Testing a bound from the variance for a quartic single well

(a) A particle on the line has H = −d²/dx² + V with V = x⁴/20 + x³/5 (ħ²/2m = 1). E₀ is its lowest energy. The state ψ = φ = e^(−x²/2) has mean energy η and variance σ². Let C = η − σ. Prove or refute the claim E₀ ≥ C.
(b) A particle on the line has H = −d²/dx² + V with V = x⁴/2 + x³/5 (ħ²/2m = 1). The state ψ = φ = e^(−2x²/3) has mean energy η and variance σ². The rest is as in (a).
(c) A particle on the line has H = −d²/dx² + V with V = 2x⁴ + x³/5 (ħ²/2m = 1). The state ψ = φ = e^(−x²) has mean energy η and variance σ². The rest is as in (a).

Bounds are rounded outwards (lower ones down, upper ones up), and in the proof C is rounded towards E₀. Gaps and percentages come from the rounded numbers as printed.

(a) For ψ = φ = e^(−x²/2), (H − 1)ψ = (x⁴/20 + x³/5 − x²)φ. Averaging over the normalized φ², x is Gaussian with mean 0 and variance 1/2, so ⟨x²⟩ = 1/2, ⟨x³⟩ = 0, ⟨x⁴⟩ = 3/4, ⟨x⁵⟩ = 0, ⟨x⁶⟩ = 15/8, ⟨x⁷⟩ = 0 and ⟨x⁸⟩ = 105/16. Then
  (ψ, (H − 1)ψ) = ⟨x⁴/20 + x³/5 − x²⟩ = 3/80 − 1/2 = −37/80
  ‖(H − 1)ψ‖² = ⟨x⁸/400 + x⁷/50 − 3x⁶/50 − 2x⁵/5 + x⁴⟩ = 21/1280 − 9/80 + 3/4 = 837/1280
so η = 1 − 37/80 = 43/80 and σ² = 837/1280 − (37/80)² = 11/25. So C = 43/80 − √(11/25) = 43/80 − √11/5 > −0.126. Some point of the spectrum lies within σ of η, but it need not be the lowest.

Take ψ = φ = e^(−(x + 5/2)²/2), so that ψ′/φ = −x − 5/2. Averaging over the normalized φ², x is Gaussian with mean −5/2 and variance 1/2, so ⟨x⟩ = −5/2, ⟨x²⟩ = 27/4, ⟨x³⟩ = −155/8 and ⟨x⁴⟩ = 937/16. Then
  kinetic = ⟨x² + 5x + 25/4⟩ = 27/4 − 25/2 + 25/4 = 1/2
  potential = ⟨x⁴/20 + x³/5⟩ = 937/320 − 31/8 = −303/320
and E₀ ≤ 1/2 − 303/320 = −143/320 < −0.446. That is less than C, so the claim is false.

A valid lower bound. For real W(x), integrating ‖ψ′ + Wψ‖² by parts gives H = A†A + U, with A = d/dx + W and U = V + W′ − W². As A†A ≥ 0, E₀ ≥ inf U, and a number lies under U if the difference can be written with no negative term. With W = kx² + bx + a, U = (1/20 − k²)x⁴ + (1/5 − 2bk)x³ − (2ak + b²)x² + (2k − 2ab)x + b − a², and inf U is largest near a = 0.457, b = −0.359 and k = −0.198. For W = −x²/5 − 11x/30 + 13/30,
  W′ = −2x/5 − 11/30 and W² = x⁴/25 + 11x³/75 − 7x²/180 − 143x/450 + 169/900
  U = x⁴/100 + 4x³/75 + 7x²/180 − 37x/450 − 499/900
  U + 3/5 = (1/100)(x² + 8x/3 − 5/3)² + (1/900)(x + 3)² + 7/900 ≥ 0
so E₀ ≥ −3/5 = −0.6.

So −0.600 ≤ E₀ ≤ −0.446, a gap of 19% of the zero-point energy (0.831). Numerically (uncertified) E₀ ≈ −0.5188. On the same scale the lower bound misses it by 9.8%, and the upper by 8.8%. C ≈ −0.1258 lies above the numerical E₀ by 47% of that scale. The next level is near 0.504, against η ≈ 0.538.

(b) For ψ = φ = e^(−2x²/3), (H − 1)ψ = (x⁴/2 + x³/5 − 16x²/9 + 1/3)φ. Averaging over the normalized φ², x is Gaussian with mean 0 and variance 3/8, so ⟨x²⟩ = 3/8, ⟨x³⟩ = 0, ⟨x⁴⟩ = 27/64, ⟨x⁵⟩ = 0, ⟨x⁶⟩ = 405/512, ⟨x⁷⟩ = 0 and ⟨x⁸⟩ = 8505/4096. Then
  (ψ, (H − 1)ψ) = ⟨x⁴/2 + x³/5 − 16x²/9 + 1/3⟩ = 27/128 − 2/3 + 1/3 = −47/384
  ‖(H − 1)ψ‖² = ⟨x⁸/4 + x⁷/5 − 391x⁶/225 − 32x⁵/45 + 283x⁴/81 + 2x³/15 − 32x²/27 + 1/9⟩ = 8505/16384 − 3519/2560 + 283/192 − 4/9 + 1/9 = 23357/81920
so η = 1 − 47/384 = 337/384 and σ² = 23357/81920 − (47/384)² = 389/1440. So C = 337/384 − √(389/1440) < 0.358.

With W = ax, U = x⁴/2 + x³/5 − a²x² + a, and inf U is largest near a = 0.687. For W = x/2,
  W′ = 1/2 and W² = x²/4
  U = x⁴/2 + x³/5 − x²/4 + 1/2
  U − 17/40 = x⁴/2 + x³/5 − x²/4 + 3/40 = (1/2)(x² + x/5 − 3/10)² + (3/100)(x + 1)² ≥ 0
so E₀ ≥ 17/40 = 0.425. That exceeds C, so the claim is true here.

Upper bound. The mean energy of any trial state is at least E₀. Take ψ = φ = e^(−3(x + 1/10)²/5), so that ψ′/φ = −6x/5 − 3/25. Averaging over the normalized φ², x is Gaussian with mean −1/10 and variance 5/12, so ⟨x⟩ = −1/10, ⟨x²⟩ = 32/75, ⟨x³⟩ = −63/500 and ⟨x⁴⟩ = 8189/15000. Then
  kinetic = ⟨36x²/25 + 36x/125 + 9/625⟩ = 384/625 − 18/625 + 9/625 = 3/5
  potential = ⟨x⁴/2 + x³/5⟩ = 8189/30000 − 63/2500 = 7433/30000
and E₀ ≤ 3/5 + 7433/30000 = 25433/30000 < 0.848.

So 0.425 ≤ E₀ ≤ 0.848, a gap of 51% of the zero-point energy (0.829). Numerically (uncertified) E₀ ≈ 0.8277. On the same scale the lower bound misses it by 49%, and the upper by 2.4%. C ≈ 0.3579 lies below the numerical E₀ by 57% of that scale. The next level is near 2.98, against η ≈ 0.878.

(c) For ψ = φ = e^(−x²), (H − 1)ψ = (2x⁴ + x³/5 − 4x² + 1)φ. Averaging over the normalized φ², x is Gaussian with mean 0 and variance 1/4, so ⟨x²⟩ = 1/4, ⟨x³⟩ = 0, ⟨x⁴⟩ = 3/16, ⟨x⁵⟩ = 0, ⟨x⁶⟩ = 15/64, ⟨x⁷⟩ = 0 and ⟨x⁸⟩ = 105/256. Then
  (ψ, (H − 1)ψ) = ⟨2x⁴ + x³/5 − 4x² + 1⟩ = 3/8 − 1 + 1 = 3/8
  ‖(H − 1)ψ‖² = ⟨4x⁸ + 4x⁷/5 − 399x⁶/25 − 8x⁵/5 + 20x⁴ + 2x³/5 − 8x² + 1⟩ = 105/64 − 1197/320 + 15/4 − 2 + 1 = 13/20
so η = 1 + 3/8 = 11/8 and σ² = 13/20 − (3/8)² = 163/320. So C = 11/8 − √(163/320) = 11/8 − √815/40 < 0.662.

With W = ax, U = 2x⁴ + x³/5 − a²x² + a, and inf U is largest near a = 1.21. For W = x,
  W′ = 1 and W² = x²
  U = 2x⁴ + x³/5 − x² + 1
  U − 5/6 = 2x⁴ + x³/5 − x² + 1/6 = (x − 1/2)²[2(x + 11/20)² + 17/1600] + (27/320)(x + 7/18)² ≥ 0
so E₀ ≥ 5/6 > 0.833. That exceeds C, so the claim is true here. From above, E₀ ≤ η.

So 0.833 ≤ E₀ ≤ 1.375, a gap of 41% of the zero-point energy (1.33). Numerically (uncertified) E₀ ≈ 1.3338. On the same scale the lower bound misses it by 38%, and the upper by 3.1%. C ≈ 0.6613 lies below the numerical E₀ by 51% of that scale. The next level is near 4.78, against η ≈ 1.38.